Inner projections for two particles in a two-dimensional trap, with Rydberg-dressed repulsion

Two particles in ℝ² have H = ½(p₁² + p₂² + r₁² + r₂²) + V in oscillator units, with V = 300/(64 + r⁶) at distance r. E is the lowest level with relative angular momentum 1 (as for polarized fermions) and an unexcited centre of mass.

Bounds are rounded outwards (lower ones down, upper ones up). Gaps come from the printed numbers.

Write the state as f(r) times the free r exp(−r²/4). On f, H = 3 + K + V, and means ⟨…⟩ have the weight r³ exp(−r²/2). Here Krᵏ = k rᵏ − k(k + 2) rᵏ⁻², so Kr² = −8 + 2r² and Kr³ = −15r + 3r³. Its levels are 0, 2, 4, … ⟨Krᵏ⟩ = 0 and ⟨r⟩ = μ = (3/2)√(π/2) ≈ 1.879971 give ⟨r²⟩ = 4, ⟨r³⟩ = 5μ, ⟨r⁴⟩ = 24, ⟨r⁵⟩ = 35μ, ⟨r⁶⟩ = 192, ⟨r⁷⟩ = 315μ, ⟨r⁸⟩ = 1920, ⟨r⁹⟩ = 3465μ, ⟨r¹⁰⟩ = 23040, ⟨r¹¹⟩ = 45045μ and ⟨r¹²⟩ = 322560.

Schwarz's inequality gives V ≥ |g⟩⟨g|/⟨g²/V⟩ for any g. Choosing g = (K − ε)f makes this weaker repulsion solvable: it lifts as many of K's levels above ε as the quadratic form G = ⟨fg⟩ + ⟨g²/V⟩ has negative directions. Try f = 1, with Kf = 0 and 1/V = (64 + r⁶)/300:
⟨(64 + r⁶)f²⟩ = ⟨64 + r⁶⟩ = 64 + 192 = 256.
So G = (64/75)ε² − ε, negative from 0 to 1.172. Hence E − 3 ≥ 1.171.

At ε = 1.646, one level must be lifted:
f = 1 − 2.3r² − 0.032r³
g = 16.754 + 0.48r − 0.8142r² − 0.043328r³
⟨fg⟩ ≈ ⟨16.754 + 0.48r − 39.3484r² − 1.68346r³ + 1.8573r⁴ + 0.125709r⁵ + 0.0013865r⁶⟩ ≈ −102.449
⟨g²/V⟩ ≈ ⟨59.8819 + 3.43122r − 5.77105r² − 0.476473r³ + 0.13255r⁴ + 0.0150518r⁵ + 0.936056r⁶ + 0.0536128r⁷ − 0.0901727r⁸ − 0.00744489r⁹ + 0.00207109r¹⁰ + 0.000235184r¹¹ + 6.25772×10⁻⁶r¹²⟩ ≈ 102.437.
G ≈ −0.012 < 0, so E − 3 ≥ 1.646. Bazley's projection on 1, 2, 4, 8 and 16 of K's eigenfunctions gives 1.171, 1.644, 1.662, 1.7060 and 1.707317.

Building f from the first n of 1, r², r³, …, with Rayleigh–Ritz in the same, encloses E − 3. Gaps are relative to V's shift of this level, about 1.71.
n | lower | upper | gap | time
2 | 1.644 | 1.745 | 5.9% | 8 ms
3 | 1.646 | 1.716 | 4.1% | 0.19 s
4 | 1.688 | 1.709 | 1.2% | 0.10 s
6 | 1.7018 | 1.7077 | 0.35% | 20 ms
8 | 1.70666 | 1.70745 | 0.046% | 30 ms
12 | 1.70728 | 1.70740 | 0.0070% | 80 ms
16 | 1.707377 | 1.707394 | 0.00099% | 0.12 s
24 | 1.70739269 | 1.70739301 | 1.9×10⁻⁵% | 0.32 s
So 4.70739269 ≤ E ≤ 4.70739301.